Lehmann's bounds on two ¹Σ⁺ levels of BeLiH⁶⁺ (line, R = 1.5 bohr)

Two electrons move in the continuum around fixed nuclei: Be, H and Li lie on a line in that order, with spacing R, where R = 1.5. In atomic units Ĥ = h₁ + h₂ + 1/r₁₂, with h = −∇²/2 − 4/r_Be − 1/r_H − 3/r_Li. Energies omit the nuclear repulsion, 3/1.5 + 4/1.5 + 12/3 ≈ 8.667. The point group is C∞v, of whose rotations about the z axis only multiples of 45° are used to sort the states. In the sector ¹Σ⁺ (totally symmetric), the levels are E₀ ≤ E₁ ≤ …, with each multiplet counted once. Enclose the lowest few together.

Energy bounds are rounded outwards (lower ones and ρ down, upper ones up), and certified gaps are rounded up. The height above E₀ and its percentage come from the printed bounds.

The states of h below −1.52 are counted by the eigenvalues above 1 of its Birman–Schwinger kernel. Expanding that in 1950 Sturmians, with a bound on the rest, shows that eigenvalue number 28 is at most 0.981, so there are only 27: 11×σ + 5×π + 2×δ + φ. Gaussian orbitals |i⟩ approximate those, and 3×π + 5×σ more allow for correlation. Bounds on their residuals prove h ≥ Σ eᵢ|i⟩⟨i| − 1.52(1 − P), where P projects on all 38. These are the main ones used below, with their radius about the centre of charge, their mean inverse distance from each kind of centre (which shows where they sit) and their e:

orbital | √⟨r²⟩ | ⟨1/r_Be⟩ | ⟨1/r_H⟩ | ⟨1/r_Li⟩ | e
1σ | 1.37 | 4.00 | 0.67 | 0.34 | −9.678
2σ | 1.73 | 0.34 | 0.71 | 2.95 | −6.531
3σ | 1.03 | 0.84 | 1.49 | 0.67 | −4.628
4σ | 2.3 | 1.05 | 0.47 | 0.28 | −3.262
5σ | 1.5 | 0.84 | 0.92 | 0.78 | −3.115
6σ | 2.5 | 0.36 | 0.54 | 0.72 | −2.642

Without repulsion a configuration has its bare energy, the sum of its e. A state with an electron outside P is only known to lie above −9.678 − 1.52 = −11.198, a ceiling on every bound from these orbitals. Bazley's projection restores part of the repulsion: by Cauchy–Schwarz, 1/r₁₂ is at least the operator that is (Q r₁₂ Q)⁻¹ on a set Q of configurations and 0 elsewhere, so that replacement lowers every level.

Alone in Q, a configuration is lifted by 1/⟨r₁₂⟩, which is less than its true ⟨1/r₁₂⟩, while the others stay at their bare energies. The lowest few are:

sector | configuration | bare | ⟨r₁₂⟩ | bare + 1/⟨r₁₂⟩ | ⟨1/r₁₂⟩
¹Σ⁺ | (1σ)² | −9.678 − 9.678 = −19.356 | 0.5480 | −17.53 | 2.50
¹Σ⁺ | 1σ 2σ | −9.678 − 6.531 = −16.209 | 2.980 | −15.87 | 0.344
¹Σ⁺ | 1σ 3σ | −9.678 − 4.628 = −14.306 | 1.552 | −13.66 | 0.844
¹Σ⁺ | (2σ)² | −6.531 − 6.531 = −13.062 | 0.7502 | −11.73 | 1.84
¹Σ⁺ | 1σ 4σ | −9.678 − 3.262 = −12.940 | 1.373 | −12.21 | 1.02
¹Σ⁺ | 1σ 5σ | −9.678 − 3.115 = −12.793 | 1.862 | −12.26 | 0.832
¹Σ⁺ | 1σ 6σ | −9.678 − 2.642 = −12.320 | 3.276 | −12.01 | 0.356

That projection supplies a ρ ≤ Eₙ. Take the lowest n Ritz functions ψ of K correlated Gaussians, with upper bounds λ and residuals r = (Ĥ − λ)ψ. If their matrix of (Ĥ − x)(Ĥ − ρ) has k negative eigenvalues, then at least k levels lie between x and ρ, so Eₙ₋ₖ > x. That is Lehmann's bound. Even with half its kinetic energy, h is certified to stay above −21. So with T the electrons' kinetic energy and any s > 0, Ĥ + c ≥ (T + s)/2 for c = 42 + s/2. Dividing the product by Ĥ + c gives a weighted bound, in which (ρ + c)μ takes the place of ‖r‖² when x is near λ, for a certified μ ≥ 2⟨r|(T + s)⁻¹|r⟩. For comparison, "one by one" estimates the gap from applying that to single functions from the top down, each taking as its ρ the better of the result for the level above and Bazley's bound on it.

¹Σ⁺ has 16·17/2 (σ⊗σ) + 8·9/2 (π⊗π) + 2·3/2 (δ⊗δ) + 1·2/2 (φ⊗φ) = 176 configurations. With Q made from the lowest orbitals:

orbitals | size of Q | E₀ ≥ | E₁ ≥ | E₂ ≥
1 | 1 | −17.532 | −16.209 | −14.306
2 | 3 | −17.532 | −15.874 | −14.306
3 | 6 | −17.515 | −15.871 | −13.643
5 | 7 | −17.512 | −15.871 | −13.641
7 | 16 | −17.464 | −15.869 | −13.601
11 | 31 | −17.458 | −15.869 | −13.596
19 | 41 | −17.456 | −15.869 | −13.595
27 | 85 | −17.440 | −15.868 | −13.588
34 | 118 | −17.392 | −15.868 | −13.584
38 | 176 | −17.236 | −15.867 | −13.558

Take n = 2, ρ = −13.558, s = 10 and c = 47. In brackets is each Ritz value's gap to its weighted lower bound, with both rounded outwards:

K | λ₀ | λ₁ | seconds
8 | −16.871 (2.675) | −15.706 (3.690) | 0.3
16 | −16.983 (0.532) | −15.836 (0.663) | 0.8
32 | −17.006 (0.041) | −15.853 (0.174) | 1.6
64 | −17.0076 (0.0054) | −15.8588 (0.0148) | 4.1
128 | −17.00784 (0.00033) | −15.85923 (0.00076) | 12
256 | −17.007853 (0.000036) | −15.859253 (0.000085) | 44

At K = 256, the certified gaps compare with the estimates from the matrix's diagonal alone:

level | ‖r‖²/(ρ − λ) | unweighted gap | μ(ρ + c)/(ρ − λ) | weighted gap | one by one
E₀ | 1.33/3.449853 ≈ 0.39 | 0.39 | 3.61×10⁻⁶·33.442/3.449853 ≈ 3.5×10⁻⁵ | 0.000036 | 9.8×10⁻⁵
E₁ | 1.12/2.301253 ≈ 0.49 | 0.49 | 5.81×10⁻⁶·33.442/2.301253 ≈ 8.4×10⁻⁵ | 0.000085 | 8.4×10⁻⁵

level | leading configurations (uncertified) | best enclosure | height above E₀
E₀ | (1σ)² 98% | [−17.007889, −17.007853] | —
E₁ | 1σ 2σ over 99% | [−15.859338, −15.859253] | [1.148515, 1.148636] (±0.0053%)